Delsarte–Yudin bounds for 57 particles on the sphere S³ with the soft-core repulsion 1/(1 + (r/0.8)⁶)

N = 57 classical particles lie on the unit sphere in ℝ⁴, and r is the chord between two. The energy E sums 1/(1 + (r/0.8)⁶) over all 1596 pairs, and E₀ is its minimum. Particles may coincide.

Bounds are rounded outwards (lower ones down, upper ones up). Gaps and the slack on the trial come from the printed bounds, and shares of the slack are rounded so that they add up.

Write 1/(1 + (r/0.8)⁶) as f(t), with t = x·y = 1 − r²/2. The zonal polynomials of S³ are P₁ = t, P₂ = (4t² − 1)/3, P₃ = 2t³ − t, P₄ = (16t⁴ − 12t² + 1)/5, P₅ = (16t⁵ − 16t³ + 3t)/3, … By the addition theorem, each structure factor S_k = 1 + (2/57) Σ_pairs P_k(t) is a sum of squares. For h = Σ c_k P_k,
E = 1624.5 c₀ − 28.5 h(1) + Σ_pairs (f − h) + 28.5 Σ_(k≥1) c_k S_k,
so E₀ ≥ 1624.5 c₀ − 28.5 h(1) if h ≤ f and c₁, c₂, … ≥ 0. Numerically f = 0.145 + 0.368 P₁ + 0.422 P₂ + 0.285 P₃ + 0.0751 P₄ − 0.0826 P₅ − 0.137 P₆ − 0.108 P₇ + … The negative P₅ term rules out h = f.

Linear programs find h, and interval arithmetic proves h ≤ f. The dual optimum (uncertified) gives a particle w partners at each contact point t, and its first negative S_k shows the least degree worth trying next.
degree | t (w) with w ≥ 0.01 | f(t) | lower bound | next S_k ≤ −0.002 (k ≤ 20) | seconds
1 | −0.018 (56) | 0.03 | 48 | S₂ = −18 | 0.03
2 | −1 (11), 0.223 (45) | 0.004, 0.065 | 84.9 | S₃ = −19 | 0.03
3 | −0.515 (27.4), 0.457 (28.6) | 0.009, 0.17 | 146.1 | S₄ = −9.4 | 0.04
4 | −1 (2.4), −0.447 (24.3), 0.373 (27.1), 1 (2.2) | 0.004, 0.011, 0.117, 1 | 160.84 | S₇ = −1.4 | 0.03
7 | −0.975 (2.8), −0.434 (24.2), 0.378 (26.8), 1 (2.2) | 0.004, 0.011, 0.12, 1 | 160.99 | S₈ = −0.44 | 0.03
9 | −1 (2.1), −0.874 (1), −0.427 (24.3), 0.384 (26.5), 1 (2.1) | 0.004, 0.005, 0.011, 0.123, 1 | 161.03 | S₁₃ = −0.28 | 0.04
13 | −0.997 (2.2), −0.859 (0.82), −0.426 (24.3), 0.384 (26.5), 1 (2.1) | 0.004, 0.005, 0.011, 0.123, 1 | 161.03 | – | 0.05

The best of 300 descents puts the particles on 20 sites, to within r = 0.02: 1 site holding 4, 15 sites holding 3 and 4 sites holding 2. Between sites t runs from −0.999 to 0.527. Its S_k start 0.016, 0.010, 0.044, 0.37, 0.80, 12, 0.52. Its verified energy gives 161.03 ≤ E₀ ≤ 164.22. Random positions average 230.63, so the correlation energy (the amount that the upper bound saves) is 66.41. Relative to the correlation energy, the gap is 175% at degree 1, 119% at 2, 27% at 3, 5.1% at 4, 4.9% at 7, 4.8% at 9 and 4.8% at 13.

A short certificate is exactly
h = 0.11653 + 0.2906 P₁ + 0.3173 P₂ + 0.2073 P₃ + 0.0681 P₄,
with h ≤ f proved on 22 subintervals. It has h(1) = 0.99983 against f(1) = 1, so E₀ ≥ 160.80. Its slack on the trial is 3.42. From unrounded values, the S_k supply 35.3% of that, including S₁ (3.9%), S₂ (2.7%), S₃ (7.7%) and S₄ (21.0%). The table shares out the rest, assigning the trial's pairs to the nearest local minimum of f − h.
t | P₁, P₂, P₃, P₄ | f | h | pairs | share of slack
−1 | −1, 1, −1, 1 | 0.00408 | 0.00403 | 80 | 1.6%
−0.448 | −0.448, −0.066, 0.268, −0.153 | 0.01068 | 0.01067 | 728 | 13.6%
0.373 | 0.373, −0.148, −0.269, −0.072 | 0.11734 | 0.11731 | 733 | 49.2%
1 | 1, 1, 1, 1 | 1.00000 | 0.99983 | 55 | 0.3%

The same h gives E₀ ≥ 0.058265N² − 0.499915N for every N.
N | lower | trial's sites × occupancy | upper
55 | 148.75 | 1×4 + 13×3 + 6×2 | 152.39
56 | 154.72 | 16×3 + 4×2 | 157.80
57 | 160.80 | 1×4 + 15×3 + 4×2 | 164.22
58 | 167.00 | 1×4 + 16×3 + 3×2 | 170.42
59 | 173.32 | 2×4 + 15×3 + 3×2 | 177.13

Must particles come close? If all pairs have r ≥ r₀, h ≤ f is only needed there, and degree 20 gives E ≥ 161.25 for r₀ = 0.05, E ≥ 161.93 for r₀ = 0.1 and E ≥ 165.35 for r₀ = 0.2. The last exceeds the upper bound, so every ground state has a pair with r < 0.2.